Weighted cluster bounds for the spinless t–V model on the honeycomb lattice at n = 1/2

Spinless fermions move on an infinite two-dimensional lattice with sites A and B in each cell. Each cell's bonds, with the far end's cell offset in brackets, are A–B, B–A(1,0), B–A(0,1). Each site has three bonds.

  H = Σ_bonds [−t T_ij + V q_i q_j],

with T_ij = c†_i c_j + h.c. and q_i = n_i − ½. Here t = 1 and V = 6. There are n = 1/2 fermions per site, or 1 per cell, and e is the ground-state energy per site. How well do clusters of 2 to 14 sites bound e from below?

Bounds are rounded outwards (lower ones down, upper ones up), and a tiny safety margin can shift even round values. Unless stated otherwise, gaps and percentages come from the printed numbers.

Single bonds. First write H as a sum of two-site operators h.
  3 per cell: h = −T_12 + 6 q_1 q_2. With N = 0 to 2 fermions the lowest levels are 1.5, −2.5 and 1.5.
The minima add, so e ≥ 3 × (−2.5)/2 = −3.7500.

Upper bounds come from trial states. Uncorrelated sites, filled at random, have energy 0. A Hartree–Fock state (densities that differ by up to 0.96 on equivalent sites) gives e ≤ −2.37250. Separate strips holding 11/12 of the bonds, in matrix-product states of bond dimension 20, give e ≤ −2.35871. A gap is the distance from a lower bound to −2.37250, relative to the energy 2.37250 gained over the uncorrelated sites.

Anderson's clusters. Averaging a ground state over the lattice's symmetries keeps its energy and gives equivalent terms equal means. All sites are equivalent. So if a cluster operator h has the same total coefficient, for each type of term, as one cell of H, then 2e = ⟨h⟩, which is at least the lowest level λ of h over all sectors of particle number. Particle–hole symmetry makes a chemical potential unnecessary. A cluster's means refer to the lowest state of h, or to a mixture if there are several. The table gives the lower bound on e when each total is shared equally, and when the shares are optimized. Sites are named by position, so B10 is site B of cell (1,0).
row | sites | shape | bonds | largest sector | equal weights | optimized | gap | seconds
(a) | A00 B00 A01 | path | 2 | 3 | −2.67117 | −2.67117 | 13% | <0.1
(b) | A00 B00 A01 A10 | star | 3 | 6 | −2.48206 | −2.48206 | 4.6% | <0.1
(c) | A01 B01 A10 B10 A11 | path | 4 | 10 | −2.60191 | −2.54770 | 7.4% | <0.1
(d) | A00 B00 A01 B01 A10 | tree | 4 | 10 | −2.54148 | −2.44593 | 3.1% | <0.1
(e) | B00 A01 B01 A10 B10 A11 | 6-ring | 6 | 20 | −2.54768 | −2.54768 | 7.4% | <0.1
(f) | A01 B01 A02 B10 A11 B11 | tree | 5 | 20 | −2.46952 | −2.41154 | 1.6% | <0.1
(g) | A00 B00 A01 B01 A10 B10 A11 | 6-ring, one dangling site | 7 | 35 | −2.47238 | −2.43088 | 2.5% | 0.1
(h) | A01 B01 A02 B02 B10 A11 B11 | tree | 6 | 35 | −2.50634 | −2.40523 | 1.4% | 0.2
(i) | A01 B01 A02 B02 B10 A11 B11 A12 | 6-ring, two dangling sites | 8 | 70 | −2.47270 | −2.40318 | 1.3% | 0.2
(j) | A01 B01 A02 A10 B10 A11 B11 A20 | tree | 7 | 70 | −2.46009 | −2.39198 | 0.82% | 0.1
(k) | A01 B01 A02 B02 B10 A11 B11 A12 A21 | 6-ring, three dangling sites | 9 | 126 | −2.45133 | −2.38805 | 0.66% | 0.2
(l) | B00 A01 B01 A02 B02 A10 B10 A11 B11 A12 | two 6-rings | 11 | 252 | −2.46019 | −2.39669 | 1.0% | 0.3
(m) | A01 B01 A02 B02 B10 A11 B11 A12 B12 A21 | 6-ring, four dangling sites | 10 | 252 | −2.45112 | −2.38183 | 0.39% | 0.5
(n) | A01 B01 A02 B02 A10 B10 A11 B11 A12 A20 B20 A21 | two 6-rings, two dangling sites | 13 | 924 | −2.44053 | −2.38001 | 0.32% | 2
(o) | B02 A11 B11 A12 B12 A13 B20 A21 B21 A22 B22 A31 | 6-ring, six dangling sites | 12 | 924 | −2.44102 | −2.37775 | 0.22% | 0.7
(p) | A01 B01 A02 B02 B10 A11 B11 A12 B12 A20 B20 A21 B21 A22 | three 6-rings, one dangling site | 16 | 3432 | −2.43365 | −2.37664 | 0.17% | 33
(q) | A02 B02 A03 A11 B11 A12 B12 A13 B20 A21 B21 A22 B22 A31 | 6-ring, eight dangling sites | 14 | 3432 | −2.43478 | −2.37554 | 0.13% | 4
With equal weights (c), (d), (e), (g), (h), (i) and (l) each lose to some smaller cluster. Optimized, (f) with 6 sites beats every equal-weight row. At equal size, optimized (f) beats (e), (h) beats (g), (j) beats (i), (m) beats (l), (o) beats (n) and (q) beats (p) despite having fewer bonds.

Number the sites as listed, from 1. Row (c) has bonds 12 25 34 45. Its optimized weights round to
  h = −1.22(T_12 + T_34)/2 − 1.78(T_25 + T_45)/2 + 4.13(q_1 q_2 + q_3 q_4)/2 + 13.87(q_2 q_5 + q_4 q_5)/2.
With 0, 1, 2, … fermions the lowest levels are about 4.50, −2.98, −5.095, −5.095, −2.98, 4.50. The proved minimum gives e ≥ −5.09539/2 ≥ −2.54770.

Row (d) has bonds 12 23 25 34. Its optimized weights round to
  h = −1.98(T_12 + T_25)/2 − 0.46 T_23 − 0.56 T_34 + 6.01(q_1 q_2 + q_2 q_5)/2 + 12.15 q_2 q_3 − 0.16 q_3 q_4.
The levels are about 4.50, −4.891, −4.892, −4.892, −4.891, 4.50. The proved minimum gives e ≥ −4.89187/2 ≥ −2.44594. A separate certificate, not shown, has less rounded coefficients, and its own minimum over all particle numbers gives −2.44593.

Row (f) has bonds 12 23 25 45 56. Its optimized weights round to
  h = −2.67(T_12 + T_23 + T_45 + T_56)/4 − 0.33 T_25 + 4.83(q_1 q_2 + q_2 q_3 + q_4 q_5 + q_5 q_6)/4 + 13.17 q_2 q_5.
The levels are about 4.50, −3.74, −4.46, −4.823, −4.46, −3.74, 4.50. The proved minimum gives e ≥ −4.82309/2 ≥ −2.41155. A separate certificate with less rounded coefficients gives −2.41154.

Row (k) has bonds 12 23 26 34 48 56 67 78 79. In its certificate, h is the sum over rows of the coefficient times the average of the operators.
operators | equal share | mean at equal shares (uncertified) | optimized coefficient, rounded
T_ij, total −3:
  T_12, T_79 | 2/9 | 0.34 | −0.78
  T_23, T_78 | 2/9 | 0.21 | −0.65
  T_26, T_67 | 2/9 | 0.15 | −0.79
  T_34, T_48 | 2/9 | 0.32 | −0.12
  T_56 | 1/9 | 0.35 | −0.66
q_i q_j, total 18:
  q_1 q_2, q_7 q_9 | 2/9 | −0.24 | 0.68
  q_2 q_3, q_7 q_8 | 2/9 | −0.22 | 2.6
  q_2 q_6, q_6 q_7 | 2/9 | −0.21 | 14.85
  q_3 q_4, q_4 q_8 | 2/9 | −0.23 | −0.02
  q_5 q_6 | 1/9 | −0.24 | −0.11
The levels are about 4.50, −3.03, −4.764, −4.775, −4.776, −4.776, −4.775, −4.764, −3.03, 4.50. The proved minimum gives e ≥ −4.77612/2 = −2.38806. A separate certificate with less rounded coefficients gives −2.38805. Equal weights let ⟨T_56⟩ exceed ⟨T_26⟩ by 0.20, and the optimum brings both to about 0.19.

Reweighting (k) gains 0.06328, or 80% of its gap at equal weights. By the unrounded bounds of separate runs, reweighting only q_i q_j gives 64% of that gain and only T_ij gives 30%.

The gap 0.01555 of (k) splits among the terms of H by the difference of their uncertified means:
term | coefficient per site | mean in the bound | in the best trial state | part of the gap
T_ij | −1.5 | 0.19289 | 0.16007 | 0.04923
q_i q_j | 9 | −0.23319 | −0.23693 | −0.03366
These approximate parts add up to 0.01557.

Result: −2.37554 ≤ e ≤ −2.37250, a gap of 0.13%. The lower bound comes from row (q), by a separate certificate that is not shown.